The first electron miniband of an InAs/InP superlattice with two layers in 7 nm

At zero in-plane momentum, an electron's envelope u(z) has H = −(d/dz) p (d/dz) + V, with p = (38.1/m) meV nm² for a relative mass m. These model layers repeat without end:

layer | material | d (nm) | V (meV) | m
1 | InP | 1 | 600 | 0.08
2 | InAs | 6 | 0 | 0.023

Enclose miniband 1 for all Bloch vectors, in meV.

All bounds are rounded outwards (lower ones down, upper ones up). Widths, gaps and percentages come from the printed bounds.

A free (Neumann) cut lets u jump, so it can only lower the levels. A hard (Dirichlet) one forces u = 0, and can only raise them. Neither leaves any dependence on the Bloch vector. Cutting all two interfaces leaves boxes with levels V + p(jπ/d)², from j = 0 if free and j = 1 if hard. Here p ≈ 476.25, 1656.5 and pπ²/d² ≈ 4700, 454.1. Rounded outwards, the free levels start 0, 454 and the hard ones 455, 1817.

Each level is certified by a count. A layer's solution with end values u and w gives ⟨H − E⟩ = a(u² + w²) − 2buw, where q = √(|E − V|/p), a = pq cot qd and b = pq/sin qd (hyperbolic if E < V). Adding these forms gives an exact Schur complement, a cyclic matrix in which neighbouring interfaces couple by −b (the last by +b if u is antiperiodic). So the levels below E number Σ ⌊qd/π⌋, over layers with E > V, plus that matrix's negative pivots (Wittrick–Williams).

By Floquet theory the bottom of miniband 1 is the first periodic level. At E = 70.3, with p and q unrounded in the later columns:

layer | E − V | q | qd | a | b
1 | −529.7 | 1.0546 | 1.055 | 640.97 | 398.22
2 | 70.3 | 0.2060 | 1.236 | 118.71 | 361.31

From the interface before layer 1, the diagonal is 759.68, 759.68 and the corner entry −759.53. These rounded entries have pivots 760, 0.30, of the same signs as the exact ones, so the count is 0 + 0 = 0 and the bottom is above 70.3.

The top of miniband 1 is the first antiperiodic level. At E = 203.8:

layer | E − V | q | qd | a | b
1 | −396.2 | 0.9121 | 0.912 | 601.53 | 416.11
2 | 203.8 | 0.3508 | 2.105 | −343.36 | 674.90

From the interface before layer 1, the diagonal is 258.17, 258.17 and the corner entry 258.79. These rounded entries have pivots 258, −1.2, of the same signs as the exact ones, so the count is 0 + 1 = 1 and the top is below 203.8.

Bisecting on the same count gives the levels for each choice of cut:

cut at | bottom ≥ | top ≤ | excess over the last row's width | time
every interface | 0 | 455 | 241% | –
middle of layer 1 only | 70.33 | 203.73 | none to these digits | 27 ms on average
middle of layer 2 only | 70 | 490 | 215% | –
no cut | 70.33 | 203.73 | – | 16 ms

With no cut, the bottom is also at most 70.34 and the top at least 203.72, so the width lies in [133.38, 133.40]. Miniband 2 starts in [489.55, 489.56], so the gap above lies in [285.82, 285.84].